Adsorbed layer on the honeycomb lattice, with V₁, V₃ and Y

The infinite honeycomb lattice consists of the integer points (x, y) with x − y not divisible by 3, with metric R² = x² + xy + y². Each site has an occupation n = 0 or 1, and H = Σ V nᵢnⱼ + Σ Y nᵢnⱼnₖnₗ, counting each pair once, with couplings labelled by symmetry class. The particles model adatoms on the threefold hollows of a close-packed layer, ignoring any lower symmetry of the substrate. Y acts on every image of the 4-site cluster (1,0), (2,0), (0,1), (0,2) (3 per site).

class | R² | example | pairs per site
1 | 1 | (1,0) to (0,1) | 3/2
3 | 4 | (−1,0) to (1,0) | 3/2

Bound the least energy per site E₀ at each coverage θ from 0 to 1, for (V₁, V₃, Y) = (5, 2, 1), (−5, 1, 1), (4, 1, −1), (4, −2, 1), (3, −2, −1) and (5, −1, −1).

With spatial averages θ = ⟨n⟩, P = ⟨nᵢnⱼ⟩ and U = ⟨nᵢnⱼnₖnₗ⟩, the energy per site is E = (3/2)V₁P₁ + (3/2)V₃P₃ + 3YU. An inequality that holds in every state of a small cluster can be averaged over all the cluster's symmetry images. That makes it a linear constraint on these moments in any configuration, periodic or not. Below, a, b, c, … are the values on a cluster's sites, in order, and brackets give the classes of their pairs. Coexisting domains of two structures attain the chord between their points (θ, E). Kanamori's method proves a chord to be E₀ by writing E minus the chord as a sum of nonnegative terms.

For (5, 2, 1), E = (15/2)P₁ + 3P₃ + 3U. A search of periodic cells suggests these structures, with moments (θ, P₁, P₃, U):
I: the empty lattice; (0, 0, 0, 0); E = 0
II: particles only where x − y ≡ 1 mod 3 (2-site cell); (1/2, 0, 0, 0); E = 0
III: vacancies only at (1,0), (0,2), with periods (3,0), (0,3) (6-site √3×√3 cell); (2/3, 1/3, 1/3, 0); E = 7/2
IV: vacancies only at (1,0), with periods (3,0), (0,3) (6-site √3×√3 cell); (5/6, 2/3, 2/3, 1/3); E = 8
V: the full lattice; (1, 1, 1, 1); E = 27/2

Chord I–II is exact, as E = (15/2)P₁ + 3P₃ + 3U ≥ 0.
On the pair a (−1,0), b (1,0) [in class 3], L₁ = ⟨(1−a)(1−b)⟩ = 1 − 2θ + P₃ ≥ 0.
On (1,0), (0,1) [in class 1], L₂ = ⟨(1−a)(1−b)⟩ = 1 − 2θ + P₁ ≥ 0.
Chord II–III is exact, as E − (21θ − 21/2) = 3L₁ + (15/2)L₂ + 3U ≥ 0.
On the regular hexagon a (1,0), b (2,0), c (0,1), d (2,1), e (0,2), f (1,2), add these lines, whose means follow the arrows:
  −(ab + ac + bd + ce + df + ef) → −6P₁
  abcd + abce + abdf + acef + bdef + cdef → 6U
Over 2⁶ states the least sum is −2, so L₃ = 1 − 3P₁ + 3U ≥ 0.
Chord III–IV is exact, as E − (27θ − 29/2) = 3L₁ + (21/2)L₂ + L₃ ≥ 0.
On a (1,0), b (2,0), c (0,1), d (0,2) [ab, ac, cd in class 1; abcd in U], L₄ = ⟨ac(1−b)(1−d) + a(1−b)(1−c) + c(1−a)(1−d)⟩ = 2θ − 3P₁ + U ≥ 0.
Chord IV–V is exact, as E − (33θ − 39/2) = 3L₁ + (33/2)L₂ + 3L₄ ≥ 0.

So at chemical potential μ the ground state has θ = 1/2 for 0 < μ < 21, θ = 2/3 for 21 < μ < 27 and θ = 5/6 for 27 < μ < 33. A linear program at fixed θ also bounds E₀, starting from the range that the one-site moment leaves each term alone (Fréchet's inequalities). At the θ of II, III and IV these already give E₀ ≥ 0, 7/2 and 8, which they attain. The L add nothing there.

For (−5, 1, 1), E = −(15/2)P₁ + (3/2)P₃ + 3U. The candidates are:
I: θ = 0, E = 0
VI: particles only where x − y ≡ 1, 2 mod 6 (4-site cell); (1/2, 1/3, 0, 0); E = −5/2
IV: θ = 5/6, E = −3
V: θ = 1, E = −3

Chord I–VI is exact, as E + 5θ = (5/2)L₄ + (3/2)P₃ + (1/2)U ≥ 0.
Chord VI–IV is exact, as E − (−(3/2)θ − 7/4) = (3/2)L₁ + (1/4)L₃ + (9/4)L₄ ≥ 0.
Chord IV–V is exact, as E + 3 = (3/2)L₁ + (3/2)L₂ + 3L₄ ≥ 0.
So θ = 1/2 for −5 < μ < −3/2 and θ = 5/6 for −3/2 < μ < 0. At θ = 1/2 the linear program's bound, with Fréchet's inequalities always kept, drops from −5/2 to −13/4 without L₄. No other single L matters there.

For (4, 1, −1), E = 6P₁ + (3/2)P₃ − 3U. The candidates are:
I: θ = 0, E = 0
II: θ = 1/2, E = 0
V: θ = 1, E = 9/2

On a (1,0), b (2,0), c (0,1), d (0,2) [ac in class 1; abcd in U], L₅ = ⟨abc(1−d) + ac(1−b)⟩ = P₁ − U ≥ 0.
Chord I–II is exact, as E = 3L₅ + 3P₁ + (3/2)P₃ ≥ 0.
Chord II–V is exact, as E − (9θ − 9/2) = (3/2)L₁ + 3L₂ + 3L₅ ≥ 0.
So θ = 1/2 for 0 < μ < 9. At θ = 1/2 the linear program's bound drops from 0 to −3/2 without L₅. No other single L matters there.

For (4, −2, 1), E = 6P₁ − 3P₃ + 3U. The candidates are:
I: θ = 0, E = 0
VII: particles only at (0,1), (2,1), with periods (2,2), (−2,4) (8-site 2×2 cell); (1/4, 0, 1/4, 0); E = −3/4
VIII: particles only where x + y ≡ 0 mod 2 (4-site cell); (1/2, 1/6, 1/2, 0); E = −1/2
IX: vacancies only where 2x − 5y ≡ 1, 2, 5, 13, 16, 17 mod 24 (16-site cell); (5/8, 1/4, 5/12, 0); E = 1/4
X: vacancies only where 4x − y ≡ 1, 11 mod 12 (8-site cell); (3/4, 1/2, 2/3, 1/6); E = 3/2
V: θ = 1, E = 6

On the sites of L₁, L₆ = ⟨b(1−a)⟩ = θ − P₃ ≥ 0.
Chord I–VII is exact, as E + 3θ = 3L₆ + 6P₁ + 3U ≥ 0.
On a (1,0), b (2,0), c (−1,1), d (0,1), e (0,2), add:
  2e − (a + c + d) → −θ
  3ab + ad + cd + de → 6P₁
  −3be → −3P₃
  ac + ce − 2ae → 0, in a further class 2, with R² = 3
  −abde → −U
Over 2⁵ states the least sum is −1, so L₇ = 1 − θ + 6P₁ − 3P₃ − U ≥ 0.
Chord VII–VIII is exact, as E − (θ − 1) = L₇ + 4U ≥ 0.
On a (0,−1), b (1,−1), c (1,0), d (2,0), e (0,1), f (2,1), add:
  3(a + f) − 2(c + e) − 5(b + d) → −8θ
  4ce + bc + cd → 6P₁
  −3(ae + ef) → −6P₃
  4bd + be + de − 3(ac + cf) → 0, in class 2
  3(abce + cdef) → 6U
Over 2⁶ states the least sum is −6, so L₈ = 3 − 4θ + 3P₁ − 3P₃ + 3U ≥ 0.
On a (2,−2), b (0,−1), c (1,−1), d (3,−1), e (1,0), f (2,0), g (−1,1), k (0,1), l (2,1), m (0,2), add:
  −3(a + b + d + g + l + m) − 4(c + f + k) − 10e → −40θ
  6(ac + bc + df + fl + gk + km) + 2(ce + ef + ek) → 42P₁
  −3(af + bk + cd + cg + fm + kl) → −18P₃
  4(ab + dl + gm) + ae + be + de + eg + el + em − 2(cf + ck + fk) − 4(ad + bg + lm) → 0, in class 2
  acef + bcek + cdef + cegk + efkl + efkm → 6U
Over 2¹⁰ states the least sum is −22, so L₉ = 11 − 20θ + 21P₁ − 9P₃ + 3U ≥ 0.
Chord VIII–IX is exact, as E − (6θ − 7/2) = (1/4)L₈ + (1/4)L₉ + (3/2)U ≥ 0.
Chord IX–X is exact, as E − (10θ − 6) = 3L₂ + L₈ ≥ 0.
On a (1,0), b (2,0), c (0,1), d (0,2), add:
  a + b + c + d → 4θ
  −(ab + cd) − 2ac → −4P₁
  −2bd → −2P₃
  2abcd → 2U
Over 2⁴ states the least sum is 0, so L₁₀ = 2θ − 2P₁ − P₃ + U ≥ 0.
Chord X–V is exact, as E − (18θ − 12) = 12L₂ + 3L₁₀ ≥ 0.
So θ = 1/4 for −3 < μ < 1, θ = 1/2 for 1 < μ < 6, θ = 5/8 for 6 < μ < 10 and θ = 3/4 for 10 < μ < 18.

For (3, −2, −1), E = (9/2)P₁ − 3P₃ − 3U. The candidates are:
I: θ = 0, E = 0
VII: θ = 1/4, E = −3/4
V: θ = 1, E = −3/2

Chord I–VII is exact, as E + 3θ = 3L₅ + 3L₆ + (3/2)P₁ ≥ 0.
On the sites of L₈, add:
  4e − 2(b + c + d) → −2θ
  4ce + 3(ab + df) + 2(bc + cd) → 14P₁
  −3(ae + ef) → −6P₃
  2bd − (be + de) → 0, in class 2
  −4(abce + cdef) → −8U
Over 2⁶ states the least sum is −2, so L₁₁ = 1 − θ + 7P₁ − 3P₃ − 4U ≥ 0.
Chord VII–V is exact, as E − (−θ − 1/2) = L₅ + (3/2)L₆ + (1/2)L₁₁ ≥ 0.
So θ = 1/4 for −3 < μ < −1. At θ = 1/4 the linear program's bound drops from −3/4 to −6/7 without L₅. No other single L matters there.

For (5, −1, −1), E = (15/2)P₁ − (3/2)P₃ − 3U. The candidates are:
I: θ = 0, E = 0
VII: θ = 1/4, E = −3/8
XI: particles only at (0,−1), (5,0), (0,1), (2,1), (1,3), (1,5), with periods (3,3), (−3,6) (18-site 3×3 cell); (1/3, 0, 2/9, 0); E = −1/3
XII: particles only at (2,−2), (0,−1), (−2,0), (2,0), (4,0), (0,1), (5,1), (−2,2), (1,2), (3,2), (−1,3), (0,4), with periods (4,4), (−4,8) (32-site 4×4 cell); (3/8, 0, 3/16, 0); E = −9/32
XIII: particles only at (1,−3), (2,−2), (0,−1), (−2,0), (2,0), (4,0), (8,0), (−6,1), (0,1), (5,1), (−2,2), (1,2), (3,2), (−1,3), (4,3), (−3,4), (0,4), (2,4), (1,6), (1,8), with periods (5,5), (−5,10) (50-site 5×5 cell); (2/5, 0, 4/25, 0); E = −6/25
XIV: particles only at (0,−8), (1,−7), (2,−6), (3,−5), (0,−4), (4,−4), (−2,−3), (1,−3), (5,−3), (−1,−2), (2,−2), (−3,−1), (0,−1), (4,−1), (6,−1), (−5,0), (−2,0), (2,0), (7,0), (−4,1), (0,1), (3,1), (5,1), (8,1), (−6,2), (−2,2), (1,2), (6,2), (−4,3), (−1,3), (2,3), (4,3), (−3,4), (0,4), (5,4), (−2,5), (1,5), (3,5), (−1,6), (0,7), (2,7), (1,9), with periods (−6,12), (9,6) (96-site cell); (7/16, 0, 1/9, 0); E = −1/6
II: θ = 1/2, E = 0
V: θ = 1, E = 3

Chord I–VII is exact, as E + (3/2)θ = 3L₅ + (3/2)L₆ + (9/2)P₁ ≥ 0.
Chord VII–XI is exact, as E − ((1/2)θ − 1/2) = (5/2)L₅ + (1/2)L₇ + 2P₁ ≥ 0.
On a (0,−1), b (1,−1), c (−1,0), d (1,0), e (2,0), f (−1,1), g (0,1), k (2,1), l (−2,2), m (0,2), add:
  3k + 2m − (b + c) − 2(e + l) − 3(d + f + g) → −10θ
  5gm + 4(bd + cf + dg + fg) + 3(de + fl) + ab + ac + ek → 30P₁
  −ag − 2(bf + cd + em + gk) − 3lm → −12P₃
  2(be + cl) + bg − km − 2(bc + dk) → 0, in class 2
  2dl + al − cm − 2bk → 0, in a further class 4, with R² = 7
  bl − am → 0, in a further class 5, with R² = 9
  el − ak → 0, in a further class 6, with R² = 12
  ck − kl → 0, in a further class 7, with R² = 13
  −(abdg + cdfg) − 2bdfg − 4(degm + fglm) → −12U
Over 2¹⁰ states the least sum is −6, so L₁₂ = 3 − 5θ + 15P₁ − 6P₃ − 6U ≥ 0.
Chord XI–XII is exact, as E − ((5/4)θ − 3/4) = (3/2)L₅ + (1/4)L₁₂ + (9/4)P₁ ≥ 0.
On a cluster of 13 sites, optimized weights (not listed), checked on all 2¹³ states, give L₁₃ = 6 − 11θ + 29P₁ − 10P₃ − 14U ≥ 0.
Chord XII–XIII is exact, as E − ((33/20)θ − 9/10) = (9/10)L₅ + (3/20)L₁₃ + (9/4)P₁ ≥ 0.
On a (1,0), b (2,0), c (0,1), d (0,2) [ab, ac, cd in class 1; bd in 3; abcd in U], L₁₄ = ⟨ab(1−d) + acd(1−b) + (1−a)(1−c)(1−d) + d(1−a)(1−b)⟩ = 1 − 2θ + 3P₁ − P₃ − U ≥ 0.
Chord XIII–XIV is not proved: E − ((88/45)θ − 839/810) = (839/810)L₅ + (47/405)L₁₃ + (55/162)L₁₄ + (337/162)P₁ ≥ 0 falls 11/810 short.
Chord XIV–II is not proved: E − ((8/3)θ − 73/54) = (73/54)L₅ + (1/27)L₁₃ + (61/54)L₁₄ + (91/54)P₁ ≥ 0 falls 1/54 short, at moments (4/9, 0, 1/9, 0) for which no structure was found.
Chord II–V is exact, as E − (6θ − 3) = (3/2)L₂ + (3/2)L₅ + (3/2)L₁₄ ≥ 0.
So θ = 1/4 for −3/2 < μ < 1/2, θ = 1/3 for 1/2 < μ < 5/4 and θ = 3/8 for 5/4 < μ < 33/20. This leaves out the structures next to an unproved chord. At θ = 1/2 the linear program's bound drops from 0 to −3/52 without L₅ and −3/40 without L₁₄. No other single L matters there.

The searches whose results were kept took 2 s.